Density-matrix bounds for H₂CCHPCH₂ as the C1–C2 bond stretches, (8e, 8o)

The model geometry is planar Cs, with these bond lengths in Å: C1–C2 1.33; C2–P 1.81; C3–P 1.67; C1–H1 1.08; C1–H2 1.08; C2–H3 1.08; C3–H4 1.08; C3–H5 1.08. Angles: P–C2–C1 122°, C3–P–C2 100°, H3–C2–C1 121°, H1–C1–C2 121°, H2–C1–C2 122°, H4–C3–P 120°, H5–C3–P 124°. Dihedrals: C3–P–C2–C1 180°, P–C2–C1–H1 0°, H4–C3–P–C2 180°. From there C1–C2 is set to r = 1.1, 1.33, 1.6, 1.9, 2.3, 2.7 and 3.3 Å, the pieces moving rigidly. At each point H is the Coulomb Hamiltonian of 8 electrons in the 8 natural orbitals of a ¹A′ CASSCF/6-31G solution, with 15 inner orbitals (14 a′, 1 a″) kept full. This finite model is defined by its integrals in double precision, and its lower bounds say nothing about the continuum.

Orbitals at 1.33 Å (Cs labels; main atomic weights):
1 (a′): σ(C1–C2); C1 2p 38%, C2 2p 29%, C2 2s 19%
2 (a′): σ(C2–P); C2 2p 43%, P 3p 41%
3 (a″): π(C1–C2, C2–P); C2 2p 47%, C1 2p 36%
4 (a″): π(C3–P); C3 2p 47%, P 3p 37%
5 (a″): π*(C3–P); C3 2p 46%, P 3p 38%
6 (a″): π*(C1–C2, C2–P); C2 2p 47%, C1 2p 38%
7 (a′): σ*(C2–P); P 3p 43%, C2 2p 23%, C2 2s 19%
8 (a′): σ*(C1–C2); C2 2p 32%, C1 2p 26%, C1 2s 23%

E(r) is H's lowest singlet eigenvalue, in millihartree (mEh) from −457.084 hartree. The correlation energy will mean its depth below the restricted Hartree–Fock solution of H that is reached from Φ, the closed-shell determinant of these orbitals with most weight in that state. How do the lower bounds hold up along this path, and do MP2 or coupled cluster fall below them?

Energy bounds are rounded outwards (lower ones down, upper ones up), and MP2, CCSD and CCSD(T) energies towards E. The bounds' gaps, and the percentages that follow, come from the printed numbers.

⟨H⟩ is linear in the one- and two-electron density matrices (the moments), so its minimum under conditions that every state obeys is a lower bound, here certified in interval arithmetic. The minimizing moments are called the optimum. With annihilators a, occupations n = a†a and their total N, ⟨B†B⟩ ≥ 0 for any linear combination B of monomials aa (D), a†a† (Q) or a†a (G). For aaa (T1) or a†aa (T2), the three-electron terms cancel in ⟨B†B + BB†⟩ ≥ 0. The moments are spin-invariant, and obey the sum rules ⟨X(N − 8)⟩ = ⟨XS_z⟩ = 0 for X = 1 or a†a.

Full CI gives the trial state Ψ (¹A′), which is numerically exact, so the gaps below are the lower bounds' own slack.
r | natural occupations | weight of Φ | correlation energy | E ≤
1.1 Å | 1.99 1.98 1.96 1.86 0.14 0.04 0.02 0.01 | 0.90 | 94.3 | 7.298
1.33 Å | 1.98 1.97 1.93 1.85 0.15 0.07 0.02 0.02 | 0.87 | 113 | −113.038
1.6 Å | 1.97 1.96 1.89 1.79 0.21 0.11 0.04 0.03 | 0.82 | 141 | −78.597
1.9 Å | 1.97 1.92 1.88 1.63 0.37 0.12 0.08 0.03 | 0.72 | 181 | −1.539
2.3 Å | 1.97 1.87 1.79 1.35 0.65 0.21 0.13 0.03 | 0.54 | 239 | 76.16
2.7 Å | 1.97 1.86 1.54 1.15 0.85 0.46 0.14 0.03 | 0.37 | 253 | 113.729
3.3 Å | 1.97 1.86 1.23 1.04 0.96 0.77 0.14 0.03 | 0.23 | 260 | 129.350

Lower bounds, with each gap as a share of the correlation energy:
r | DQ | DQG | DQG+T1 | DQG+T1+T2
1.1 Å | −354 (383%) | −0.61 (8.4%) | 5.01 (2.4%) | 7.086 (0.22%)
1.33 Å | −707 (526%) | −123.90 (9.6%) | −116.33 (2.9%) | −113.445 (0.36%)
1.6 Å | −1008 (659%) | −93.58 (11%) | −83.48 (3.5%) | −79.412 (0.58%)
1.9 Å | −1162 (641%) | −20.83 (11%) | −8.32 (3.7%) | −3.016 (0.82%)
2.3 Å | −1231 (547%) | 55.7 (8.6%) | 68.51 (3.2%) | 74.10 (0.86%)
2.7 Å | −1255 (541%) | 95.01 (7.4%) | 107.33 (2.5%) | 112.044 (0.67%)
3.3 Å | −1276 (541%) | 114.79 (5.6%) | 125.07 (1.6%) | 128.344 (0.39%)
mean seconds | 0.1 | 0.2 | 0.5 | 4.0

Next is the DQG optimum, uncertified. An eigenvalue is the least value of a condition's mean square over B with coefficients of norm 1 (– if above −10⁻⁵).
r | DQG gap | largest difference from Ψ's occupations | T1 eigenvalue | T2 eigenvalue | gap closed by T1
1.1 Å | 7.908 | 0.0058 | −0.0070 | −0.0098 | 71%
1.33 Å | 10.862 | 0.015 | −0.0095 | −0.014 | 70%
1.6 Å | 14.983 | 0.031 | −0.013 | −0.018 | 67%
1.9 Å | 19.291 | 0.021 | −0.017 | −0.023 | 65%
2.3 Å | 20.46 | 0.027 | −0.032 | −0.043 | 63%
2.7 Å | 18.719 | 0.041 | −0.037 | −0.061 | 66%
3.3 Å | 14.56 | 0.050 | −0.046 | −0.081 | 71%

At 1.33 Å, Ψ has the leading weights |22220000⟩ 0.873, |22202000⟩ 0.057, |22020200⟩ 0.013 (digits are occupations of that point's natural orbitals, in order). The DQG optimum violates T2, for example on orbitals 2 [σ(C2–P)], 3 [π(C1–C2, C2–P)], 6 [π*(C1–C2, C2–P)] and 7 [σ*(C2–P)]. Take B₁ = a†₆↓a₇↑a₃↑ and B₂ = a†₇↓a₇↑a₂↑ (braces are anticommutators).
rounded mean of | Ψ | DQG
{B₁†, B₁} = n₃↑(1−n₆↓)n₇↑ + (1−n₃↑)n₆↓(1−n₇↑) = n₆↓ − n₃↑n₆↓ + n₃↑n₇↑ − n₆↓n₇↑ | 0.0318 | 0.0328
{B₂†, B₂} = n₂↑n₇↑(1−n₇↓) + (1−n₂↑)(1−n₇↑)n₇↓ | 0.0021 | −0.0004
{B₁†, B₂} = −[n₇↑ + (1−n₇↑)]a†₃↑a†₇↓a₆↓a₂↑ = −a†₃↑a†₇↓a₆↓a₂↑ | 0.0051 | 0.0087
The last column's −0.0004 for B₂ is already impossible, and the cross term makes it worse. For B = B₁ − 3B₂, ⟨B†B + BB†⟩ = 0.0328 − 9×0.0004 − 6×0.0087 = −0.0230, against 0.0201 in Ψ. Alone, this 2×2 block gives E ≥ −123.61, closing 2.7% of the gap.

That optimum also violates T1, for example on orbitals 3 [π(C1–C2, C2–P)], 4 [π(C3–P)] and 5 [π*(C3–P)]. Take B₁ = a₅↑a₃↓a₃↑, B₂ = a₅↑a₄↑a₃↓ and B₃ = a₅↑a₄↓a₄↑.
rounded mean of | Ψ | DQG
{B₁†, B₁} = n₃↑n₃↓n₅↑ + (1−n₃↑)(1−n₃↓)(1−n₅↑) = 1 − n₃↑ − n₃↓ − n₅↑ + n₃↑n₃↓ + n₃↑n₅↑ + n₃↓n₅↑ | 0.0741 | 0.0712
{B₂†, B₂} = n₃↓n₄↑n₅↑ + (1−n₃↓)(1−n₄↑)(1−n₅↑) | 0.0119 | 0.0114
{B₃†, B₃} = n₄↑n₄↓n₅↑ + (1−n₄↑)(1−n₄↓)(1−n₅↑) | 0.0068 | 0.0044
{B₁†, B₂} = −[n₃↓n₅↑ − (1−n₃↓)(1−n₅↑)]a†₃↑a₄↑ = (1 − n₃↓ − n₅↑)a†₃↑a₄↑ | 0.0175 | 0.0120
{B₁†, B₃} = [n₅↑ + (1−n₅↑)]a†₃↑a†₃↓a₄↓a₄↑ = a†₃↑a†₃↓a₄↓a₄↑ | 0.0110 | 0.0184
{B₂†, B₃} = −[n₄↑n₅↑ − (1−n₄↑)(1−n₅↑)]a†₃↓a₄↓ = (1 − n₄↑ − n₅↑)a†₃↓a₄↓ | −0.0019 | −0.0034
For B = B₁ − B₂ − 3B₃, the last column gives ⟨B†B + BB†⟩ = 0.0712 + 0.0114 + 9×0.0044 − 2×0.0120 − 6×0.0184 − 6×0.0034 = −0.0326, against 0.0348 in Ψ. Alone, this 3×3 block gives E ≥ −123.83, closing 0.6% of the gap.

At 2.3 Å, where the DQG gap is largest in mEh, Ψ has the leading weights |22220000⟩ 0.542, |22202000⟩ 0.222, |22111100⟩ 0.053. The DQG optimum violates T2, for example on orbitals 3 [σ(C1–C2)] and 4 [π(C1–C2)]. For B = a†₃↓a₄↑a₃↑, {B†, B} = n₃↑(1−n₃↓)n₄↑ + (1−n₃↑)n₃↓(1−n₄↑) = n₃↓ − n₃↑n₃↓ + n₃↑n₄↑ − n₃↓n₄↑ has the mean 0.007 in Ψ, but −0.013 in that optimum. Alone, this inequality gives E ≥ 56.30, closing 2.9% of the gap.

That optimum also violates T1, for example on orbitals 3 [σ(C1–C2)], 4 [π(C1–C2)] and 6 [σ*(C1–C2)]. For B = a₆↑a₄↑a₃↑, {B†, B} = n₃↑n₄↑n₆↑ + (1−n₃↑)(1−n₄↑)(1−n₆↑) = 1 − n₃↑ − n₄↑ − n₆↑ + n₃↑n₄↑ + n₃↑n₆↑ + n₄↑n₆↑ has the mean 0.003 in Ψ, but −0.009 in that optimum. Alone, this inequality gives E ≥ 55.9, closing 1.0% of the gap.

At 3.3 Å, Ψ has the leading weights |22220000⟩ 0.234, |22202000⟩ 0.208, |22111100⟩ 0.198. The DQG optimum violates T2, for example on orbitals 3 [σ(C1–C2)], 4 [π(C1–C2)], 5 [π*(C1–C2)] and 6 [σ*(C1–C2)]. Take B₁ = a†₄↓a₅↑a₃↑ and B₂ = a†₃↓a₆↑a₃↑.
rounded mean of | Ψ | DQG
{B₁†, B₁} = n₃↑(1−n₄↓)n₅↑ + (1−n₃↑)n₄↓(1−n₅↑) = n₄↓ − n₃↑n₄↓ + n₃↑n₅↑ − n₄↓n₅↑ | 0.375 | 0.440
{B₂†, B₂} = n₃↑(1−n₃↓)n₆↑ + (1−n₃↑)n₃↓(1−n₆↑) | 0.153 | 0.033
{B₁†, B₂} = −[n₃↑ + (1−n₃↑)]a†₃↓a†₅↑a₆↑a₄↓ = −a†₃↓a†₅↑a₆↑a₄↓ | 0.228 | 0.184
In the last column the cross term's size exceeds the Cauchy–Schwarz limit √(0.440×0.033) = 0.120. For B = B₁ − 2B₂, ⟨B†B + BB†⟩ = 0.440 + 4×0.033 − 4×0.184 = −0.164, against 0.075 in Ψ. Alone, this 2×2 block, the better of two tried, gives E ≥ 115.14, closing 2.4% of the gap.

MP2, CCSD (iterated from the CISD amplitudes) and CCSD(T) are floating-point values for the same H, on the restricted Hartree–Fock solution that Φ relaxes to. A value below a lower bound is marked with the first rung that shows it. A – means that the method was not run, the reference being too poor, or did not converge. Unmarked values lie above E.
r | HOMO–LUMO gap (hartree) | MP2 | CCSD | CCSD(T)
1.1 Å | 0.45 | 36.8 | 7.76 | 7.482
1.33 Å | 0.42 | −79.3 | −112.10 | −112.64
1.6 Å | 0.38 | −38.9 | −76.69 | −77.74
1.9 Å | 0.31 | 45.4 | 1.7 | −0.50
2.3 Å | 0.25 | 207.1 | 87.1 | 6.7 < DQG
2.7 Å | 0.28 | 319.5 | – | –
3.3 Å | 0.30 | 349.4 | – | –
CCSD(T) is below this H's exact energy at 2.3 Å, by at least 74.10 − 6.7 = 67.4 mEh (28% of the correlation energy).

One point's lower bound and another's upper bound enclose E(3.3 Å) − E(1.33 Å), which the trial energies put at 242.388.
conditions | at least | at most | width over that
DQG | 114.79 − (−113.038) = 227.828 | 129.350 − (−123.90) = 253.25 | 10%
DQG+T1 | 125.07 − (−113.038) = 238.108 | 129.350 − (−116.33) = 245.68 | 3.1%
DQG+T1+T2 | 128.344 − (−113.038) = 241.382 | 129.350 − (−113.445) = 242.795 | 0.58%
DQG proves that 1.33 Å is the lowest of these points in this orbital space, whereas DQ cannot rule out 1.1 Å, 1.6 Å, 1.9 Å, 2.3 Å, 2.7 Å or 3.3 Å.